Zero-point energy of ³⁹K¹⁴N from local energies

The ³Σ⁻ state of ³⁹K¹⁴N, not rotating and with electron spin ignored, is modelled in cm⁻¹ on the whole line by

H = −3.208 d²/dx² + V, V = 6540y² + 300y³ + 300y⁴, y = 1 − e⁻ˣ < 1.

Here x = 1.4(r − 2.601) for a bond length r in Å, and the reduced mass 10.301 u gives the kinetic coefficient K = 3.208. V was fitted to B3LYP/def2-TZVPP energies from 2.25 to 3.31 Å (rms error 3 cm⁻¹ about its unrounded minimum) and made to keep a single well outside that range; the rounded numbers define H.

Enclose the lowest eigenvalue E₀, and test the spectroscopic formulas for ³⁹K¹⁴N against it. All claims are about this model, not about experiment.

Bounds, including any figure marked "at least", are rounded outwards (lower ones down, upper ones up). Slacks and percentages come from the printed numbers.

Expanding, V = 6540(x² − 0.9541x³ + 0.5604x⁴ + …). Perturbation theory then gives levels Y₀₀ + ωₑ(v + ½) − ωₑxₑ(v + ½)², with ωₑ = 2√(3.208·6540) = 289.691698, ωₑxₑ = 2.779189 and Dunham's constant Y₀₀ = 0.035312.

A Morse curve D(y − η)² has levels (2v + 1)√(KD)(1 − η) − K(v + ½)². With D = 6474.9 and η = −0.00039, V minus that curve is about −0.0009848 − 5.05y + 65.1y² + 300y³ + 300y⁴, which is at least −0.086 (lowest at y = 0.032). So

E₀ ≥ √(3.208·6474.9)·1.00039 − 3.208/4 − 0.086 ≥ 143.29.

For A = d/dx + W(y), H = K A†A + U with U = V − KW² + K(1 − y)dW/dy, so E₀ ≥ min U. A linear W repeats the Morse comparison. A term wy² in W would cancel the 300y³ at w ≈ 1.04, and keeps U bounded below for |w| < √(300/3.208) = 9.67. Take

W = −0.4771 + 45.16y + 1.03y²,
U ≈ 144.1431 − 0.02672y − 5.933y² + 1.561y³ + 296.6y⁴.

U has minima 144.1145 at y = −0.101 and 144.1123 at y = 0.099, so E₀ ≥ 144.112. That removes 92% of the Morse bound's slack. It is still 0.074 under the best upper bound below, 144.1856162. In an uncertified grid solution the discarded K⟨A†A⟩ accounts for 0.00011 cm⁻¹, and the rest is the mean of U above the bound.

From above, take φ = exp(−44.73x − 45.2e⁻ˣ). Integrating by parts, 90.4⟨yⁿ⁺¹⟩ = (0.94 − n)⟨yⁿ⟩ + n⟨yⁿ⁻¹⟩, so ⟨y⟩ = 0.01040, ⟨y²⟩ = 0.011055045, ⟨y³⟩ = 0.00010042 and ⟨y⁴⟩ = 0.000364583. The kinetic energy is 3.208·44.73/2, and

E₀ ≤ ⟨H⟩ ≈ 71.746920 + 72.299997 + 0.030126 + 0.109375, at most 144.18642.

The local energy Hφ/φ ≈ 144.293 − 8.7y − 14.07y² + 300y³ + 300y⁴ has variance σ² = 0.65249. Also V ≥ 6490(y + 0.001)² − 0.6, which puts E₁ above 425.4. Temple's inequality, E₀ ≥ ⟨H⟩ − σ²/(E₁ − ⟨H⟩), then lowers ⟨H⟩ by 0.65249/(425.4 − 144.18642) ≈ 0.002320, to E₀ ≥ 144.18409.

Now multiply φ by a polynomial F(y). Any positive ψ gives Barta's bound E₀ ≥ min Hψ/ψ, which is the factorization with W = −ψ′/ψ; a linear program chooses F for it. Temple's bound uses the F of lowest energy (Ritz's). Each slack is the distance below 144.1856162, relative to the anharmonic shift |E₀ − ωₑ/2| = 0.660.

degree ≤ | Barta | slack | Temple | slack | Ritz (upper) | time
0 | 111.14 | 5010% | 144.18409 | 0.23% | 144.18642 | 300 ms
2 | 143.57 | 93% | 144.1841 | 0.23% | 144.18638 | 500 ms
4 | 144.04 | 22% | 144.185599 | 0.0026% | 144.1856202 | 500 ms
6 | 144.1794 | 0.94% | 144.1856161 | 1.5×10⁻⁵% | 144.1856162 | 700 ms
8 | 144.18516 | 0.069% | 144.1856161 | 1.5×10⁻⁵% | 144.1856162 | 1.3 s

Barta's certificate for degree ≤ 6 is F = 1 + 0.00767y + 0.01782y² − 0.3262y³ − 0.502y⁴ − 0.328y⁵ + 0.131y⁶. Its local energy dips to 144.18005 at y = −0.220, 144.17948 at y = −0.030 and 144.17955 at y = 0.143, while φ has an rms width of 0.10 in y. Sturm's theorem shows that neither F nor (H − 144.1794)(Fφ)/φ has a root with y ≤ 1.

Barta's bound passes Temple's for φ alone at degree 8. For ³⁹K¹⁴N the best enclosure is 144.1856161 ≤ E₀ ≤ 144.1856162 cm⁻¹. Hence ωₑ/2 = 144.846 is too high by at least 0.66, ωₑ/2 − ωₑxₑ/4 = 144.1511 is too low by at least 0.034 and ωₑ/2 − ωₑxₑ/4 + Y₀₀ = 144.186364 is too high by at least 0.00074.

Gaps and ratios use the printed bounds unless stated. Intermediate decimals and uncertified values are each rounded from full precision. The final lower bound is the table's at degree 6, and the worked certificates are lower rungs.